Quantum Max Cut on a sawtooth ring of 7 triangles, with weights

On 14 qubits, hᵢⱼ = (1 − SWAPᵢⱼ)/2 projects on a singlet. Bound the top eigenvalue λ of Σ w hᵢⱼ over the 21 edges:
w = 2 on 1–2, 1–14, 2–3, 3–4, 4–5, 5–6, 6–7, 7–8, 8–9, 9–10, 10–11, 11–12, 12–13, 13–14
w = 1 on 1–3, 1–13, 3–5, 5–7, 7–9, 9–11, 11–13

Bounds are rounded outwards (lower ones down, upper ones up). Percentages come from the printed bounds, and the share of λ that the matching achieves is rounded down.

Any state's score bounds λ from below. A maximum cut, {1,3,5,7,9,11,13} | {2,4,6,8,10,12,14}, misses 1–3, 1–13, 3–5, 5–7, 7–9, 9–11, 11–13, and scores 28/2 as a product state. Singlets on the matching 1–2, 3–4, 5–6, 7–8, 9–10, 11–12, 13–14 leave 1/4 on the other edges, and score 14 + 21/4 = 19.25.

From above, a star of d edges has Σh ≤ (d+1)/2, so the positive parts of 2⟨h⟩ − 1 form a fractional matching. Its dual, yᵢ + yⱼ ≥ w with y = 2 on {1,3,5,7,9,11,13} (0 elsewhere), gives λ ≤ (35 + 14)/2 = 24.5.

Squares of Hermitian operators are nonnegative, and expand by h² = h and {hᵢⱼ, hᵢₖ} = (hᵢⱼ + hᵢₖ − hⱼₖ)/2. Images are under the 14 symmetries generated by (2 14)(3 13)(4 12)(5 11)(6 10)(7 9) and (1 3)(4 14)(5 13)(6 12)(7 11)(8 10).
  (3 − 2(h₁,₂ + h₁,₃ + h₂,₃))² = 9 − 6(h₁,₂ + h₁,₃ + h₂,₃), weight 1, 7 images
The weighted sum is ≥ 0, with constant 7×9 = 63. Each coefficient of −h should reach 3w:
  14 edges like 1–2: 6
  7 edges like 1–3: 6
So λ ≤ 63/3 = 21.

Diagonalization certifies 20.05295 ≤ λ ≤ 20.05296. Measured from the lower end, the stars are 22% off and these squares 4.7%. At level k of a hierarchy, a semidefinite program finds the best sum of squares of degree-k polynomials in Paulis or swaps:
  Pauli level 1 (10 moments): λ ≤ 24.5001, 22% off
  swap level 1 (250 moments, 0.1 s): λ ≤ 20.3784, 1.6% off
  Pauli level 2 (250 moments, 0.3 s): λ ≤ 20.0602, 0.036% off
  swap level 1 plus products of two edges (947 moments, 3 s): λ ≤ 20.05313, <0.001% off

Uncertified ⟨h⟩ at swap level 1 (in brackets, the top eigenstate), for one edge of each symmetry class: 0.71 (0.69) on 1–2, 0.08 (0.09) on 1–3.

Total spin 7 scores 0. For each lower total spin S, the top eigenvalue, and its bound from swap level 1 with ⟨hS²⟩ = S(S+1)⟨h⟩ imposed:
  S = 6, irrep [13,1], dimension 14 − 1 = 13: 4; bound 4.749
  S = 5, irrep [12,2], dimension 91 − 14 = 77: 8.000; bound 9.335
  S = 4, irrep [11,3], dimension 364 − 91 = 273: 12.000; bound 13.433
  S = 3, irrep [10,4], dimension 1001 − 364 = 637: 15.486; bound 16.711
  S = 2, irrep [9,5], dimension 2002 − 1001 = 1001: 17.973; bound 19.013
  S = 1, irrep [8,6], dimension 3003 − 2002 = 1001: 19.531; bound 20.254
  S = 0, irrep [7,7], dimension 3432 − 3003 = 429: 20.053; bound 20.379
Only S = 0 and 1 have bounds reaching λ.

By the printed squares alone, the matching achieves 19.25/21 ≥ 91.6% of λ.